²⁷Al in the d5/2–s1/2–d3/2 shell model with a quadrupole force

²⁷Al is modelled as five protons and six neutrons outside an inert ¹⁶O core, in the finite basis of the orbits 0d5/2, 1s1/2 and 0d3/2 at ε = 0, 0.9 and 5.1 MeV. They interact only through the force −0.2 MeV·(r₁r₂/b²)² P₂(cos θ₁₂) between distinct nucleons, for oscillator orbitals of length b. Bound the ground-state energy E, the lowest of 80,115 levels.

Bounds are rounded outwards (lower ones down, upper ones up). Gaps come from the printed numbers.

Diagonal elements of the interaction V, in MeV:
d5/2–d5/2, J = 0…5: −0.56, −0.37, −0.06, 0.23, 0.28, −0.20
d5/2–s1/2, J = 2, 3: 0.08, −0.40 (T = 0) and −0.08, 0.40 (T = 1)
d5/2–d3/2, J = 1…4: −0.43, 0.15, 0.22, −0.20 (T = 0) and −0.35, −0.04, 0.40, −0.08 (T = 1)
s1/2–s1/2, J = 0, 1: 0, 0
s1/2–d3/2, J = 1, 2: −0.40, −0.08 (T = 0) and 0.40, 0.08 (T = 1)
d3/2–d3/2, J = 0…3: −0.49, −0.10, 0.29, −0.10
Between J = 0 pairs in d5/2, s1/2, d3/2, V ≈ [−0.56, −0.69, −0.17; −0.69, 0, −0.57; −0.17, −0.57, −0.49].

Average over all determinants of protons (d5/2)⁵, neutrons (d5/2)⁶. Pair counts times means of the unrounded V, isospin 0 then 1, are 17.5·(−0.080) + 37.5·0.112 for d5/2–d5/2. With Σε = 0, this centroid, which E can't exceed, is about 2.80.

H is the sum over 55 pairs of V + (ε₁ + ε₂)/10, whose lowest eigenvalues, with their (J, T), are at least −1.101 (0, 1), −1.035 (1, 0), −0.811 (3, 0) and −0.682 (2, 1). So E ≥ 55·(−1.101) ≥ −60.56. By Sasaki's bound one pair state holds at most (11 − 1)/2 = 5 pairs, so filling the multiplets gives E ≥ 15·(−1.101) + 15·(−1.035) + 25·(−0.811) ≥ −52.32.

Minimizing ⟨H⟩ over two-body density matrices that obey necessary conditions gives a lower bound. Coupled to good angular momentum, the matrix has 63 entries, with ⟨T²⟩ ≥ 3/4. D, Q and G require ⟨O†O⟩ ≥ 0 for O = aa, a†a† and a†a, and T1 and T2 require ⟨O†O + OO†⟩ ≥ 0 for a†a†a† and a†a†a, in blocks labelled by the rank and isospin of O. Where a row's optimum clearly violates a block not yet imposed, one is named.
conditions | blocks, largest size | E ≥ | gap | violated eigenvalue | time
D | 10, 5 | −60.52 | 2629% | G(1, 0): −7.4 | 30 ms
DQ | 20, 5 | −52.19 | 2270% | G(1, 0): −4.5 | 50 ms
DG | 22, 8 | −3.34 | 165% | Q(3, 0): −0.13 | 70 ms
DQG | 32, 8 | −2.85 | 144% | T1(1/2, 1/2): −0.19 | 80 ms
+T1 | 45, 22 | −1.38 | 80% | T2(3/2, 1/2): −0.076 | 0.2 s
+T2 | 60, 66 | −1.03 | 65% | – | 1 s
From above, Hartree–Fock (0.2 s) gives 1.62 and diagonalization (80,115 states, 13 s) gives 0.48. So −1.03 ≤ E ≤ 0.48 MeV, with the lower bound from the +T2 row, whose own certificate isn't printed. Gaps to that upper bound are shares of 2.32 MeV, the trial state's gain below the centroid.

In the trial state, the DQG certificate's squares make up its gap of 3.33 MeV (G 72%, Q 15%, D 13%). Of its 12 G blocks, these matter most. Listed, from unrounded values, are the lowest eigenvalue at the DQ optimum, the MeV lost if the block is dropped, its squares' value in the trial state, and the main transitions in its leading square.
block | eigenvalue | loss | value | transitions
(1, 0) | −4.50 | 4.7 | 0.37 | 40% d5/2→d5/2, 39% d3/2→d3/2, 19% d3/2→d5/2
(1, 1) | −1.17 | 1.6 | 0.52 | 70% d3/2→d5/2, 13% s1/2→s1/2, 8% d5/2→d5/2
(2, 0) | −4.50 | 1.1 | 0.41 | 68% d3/2→d5/2, 12% d5/2→d5/2, 9% d3/2→s1/2
(3, 0) | −4.50 | 0.91 | 0.42 | 35% s1/2→d5/2, 22% d5/2→d5/2, 21% d5/2→s1/2
(2, 1) | −1.17 | 0.38 | 0.27 | 44% d3/2→s1/2, 32% s1/2→d5/2, 13% d3/2→d5/2
(3, 1) | −1.17 | 0.17 | 0.30 | 33% s1/2→d5/2, 26% d3/2→d5/2, 18% d5/2→d5/2
(4, 0) | −3.89 | 0.098 | 0.07 | 92% d3/2→d5/2, 8% d5/2→d5/2
(0, 1) | 1.63 | 0.0079 | 0.03 | 69% d3/2→d3/2, 30% d5/2→d5/2

The orbits' occupations (uncertified), and the number of pairs in the fullest J = 0 isotriplet, with I the total spin:
optimum | d5/2 | s1/2 | d3/2 | pairs | ⟨I²⟩
DQ | 6.00 | 2.00 | 3.00 | 55.00 | −587.3
DQG | 7.79 | 2.16 | 1.05 | 3.14 | 0.2
+T1 | 8.66 | 2.05 | 0.29 | 2.79 | 0.2
+T2 | 8.77 | 1.93 | 0.30 | 2.59 | 0.3
Hartree–Fock | 8.92 | 1.95 | 0.13 | 1.88 | 15.3
diagonalization | 8.65 | 2.14 | 0.21 | 1.95 | 3.8
The +T2 optimum is still no state, as an odd number of nucleons has ⟨I²⟩ ≥ 3/4.

With ⟨H⟩ ≤ 0.48 added, the last rung proves that the lowest state has, on average, 6.99 to 10.61 nucleons in d5/2, 0.30 to 3.42 in s1/2 and 0.00 to 1.34 in d3/2. So d5/2 holds at least 0.39 fewer than the 11 of simple filling.